The order of 2 forms of H₂P⁺, by two-sided energy bounds

A. PH₂⁺ lies in the yz plane, with z pointing from P along the bisector of its two equal bonds. It has P–H = 1.44 Å and ∠HPH = 92°. Its state is the lowest ¹A₁ in C₂v, from 4a₁² 2b₂² 5a₁².
B. PH₂⁺ lies in the yz plane, with z pointing from P along the bisector of its two equal bonds. It has P–H = 1.43 Å and ∠HPH = 123°. Its state is the lowest ³B₁ in C₂v, from 4a₁² 2b₂² 5a₁¹ 2b₁¹.

At each geometry Ĥ is the Coulomb Hamiltonian of 6 electrons (10 more are frozen) in 6 orbitals: the highest occupied orbitals of restricted Hartree–Fock in cc-pVTZ, and the virtual combinations that complete the STO-3G space by largest overlap. Its rounded integrals define a finite-basis problem, not the continuum one. Bound the energy differences, in mEh, from k Lanczos steps on each Hartree–Fock (HF) determinant. Bounds are rounded outwards. Widths are taken from the printed bounds; other table entries, intermediate steps and diagnostics use unrounded values.

As exceptions, Ritz differences, bounds on differences and percentages based on them come from bounds that are already rounded. The percentage after “at least” is rounded down.

Count each spectrum from its own HF energy (−341.544 Eh for A), so that the first Lanczos element is a₁ = 0. Later diagonal elements are a_k, and off-diagonal ones b_k. β is the second level rounded down, proved by an untimed Cholesky factorization of the whole matrix with its lowest state lifted. Percentages are the largest uncertified weights of excitations.
form | HF energy | states | second level | β | largest part of b₁² | b₁ | a₂ | b₂
A | 0 | 56 | 90% 5a₁² → 2b₁² | 262 | 16% 2b₂ 5a₁ → 3b₂ 6a₁ | 230.24 | 1265.92 | 452.67
B | 3.97863 | 51 | 43% 4a₁ → 5a₁ | 352 | 22% 4a₁ 2b₂ → 6a₁ 3b₂ | 199.14 | 1316.30 | 386.52

The lowest Ritz value U is an upper bound, and Temple's U − σ²/(β − U) a lower one. Lehmann's, the best from the same moments, is the lowest level after adding the diagonal element that makes β an eigenvalue. Take k = 2. For A, U = 1265.92/2 − √(1265.92²/4 + 230.24²) ≈ −40.57, with the residual σ = 452.67×40.57/√(230.24² + 40.57²) = 78.55, so Temple gives −40.57 − 78.55²/302.57 ≈ −61.0. Lehmann's extra element is 262 + 452.67²/(1265.92 − 262 + 230.24²/262) = 431.9, which gives −58.5. For B, U = 1316.30/2 − √(1316.30²/4 + 199.14²) ≈ −29.47, with the residual σ = 386.52×29.47/√(199.14² + 29.47²) = 56.58, so Temple gives −29.47 − 56.58²/381.47 ≈ −37.9. Lehmann's extra element is 352 + 386.52²/(1316.30 − 352 + 199.14²/352) = 490.7, which gives −37.1.

To enclose the difference between B and A (uncertified, 18.12), start from that of the HF energies, add a bound on the first one's correlation energy, and subtract the opposite bound on the second's. The correlation energies shown use Lehmann's bound:
k | ms | correlation, A | correlation, B | Ritz difference (no bound) | Temple | Lehmann | width/difference
1 | 0.2 | [−202.4, 0] | [−112.7, 0] | 4.0 | [−108.8, 206.4] | [−108.8, 206.4] | 17
2 | 0.4 | [−58.5, −40.5] | [−37.1, −29.4] | 15.1 | [6.5, 35.6] | [7.3, 33.1] | 1.4
3 | 0.5 | [−47.9, −44.4] | [−32.7, −31.3] | 17.08 | [15.3, 21.8] | [15.6, 20.6] | 0.28
4 | 0.6 | [−46.4, −45.3] | [−32.02, −31.77] | 17.51 | [17.16, 19.31] | [17.25, 18.61] | 0.075
6 | 0.9 | [−46.033, −45.941] | [−31.881, −31.873] | 18.05 | [18.036, 18.280] | [18.038, 18.139] | 0.0056
8 | 1 | [−46.020, −46.014] | [−31.878, −31.876] | 18.12 | [18.114, 18.136] | [18.114, 18.123] | 0.00050

Against the uncertified −46.02 and −31.877, the printed upper bounds at k = 4 are off by 0.72 and 0.107, which cancel to 0.613 in their difference. In the enclosure they add, along with Lehmann's 0.38 and 0.143, to 1.35 before its own rounding. The first row to prove that B lies above A is k = 2. Correlation within this space raises the difference by at least 355%.

form | largest weights (uncertified) | correlation, k = 8 | above A | kJ/mol | CCSD(T), kJ/mol
A | 95% RHF and 1.0% 5a₁² → 2b₁² | [−46.020, −46.014] | 0 | 0 | 0
B | 97% ROHF | [−31.878, −31.876] | [18.114, 18.123] | [47.55, 47.59] | 71.9

No other symmetry of the same spin in this space falls below these bounds. The last column, uncertified, correlates the valence electrons in all of cc-pVTZ. It puts B 51% above the middle of its interval, an effect of the small space that the bounds do not cover.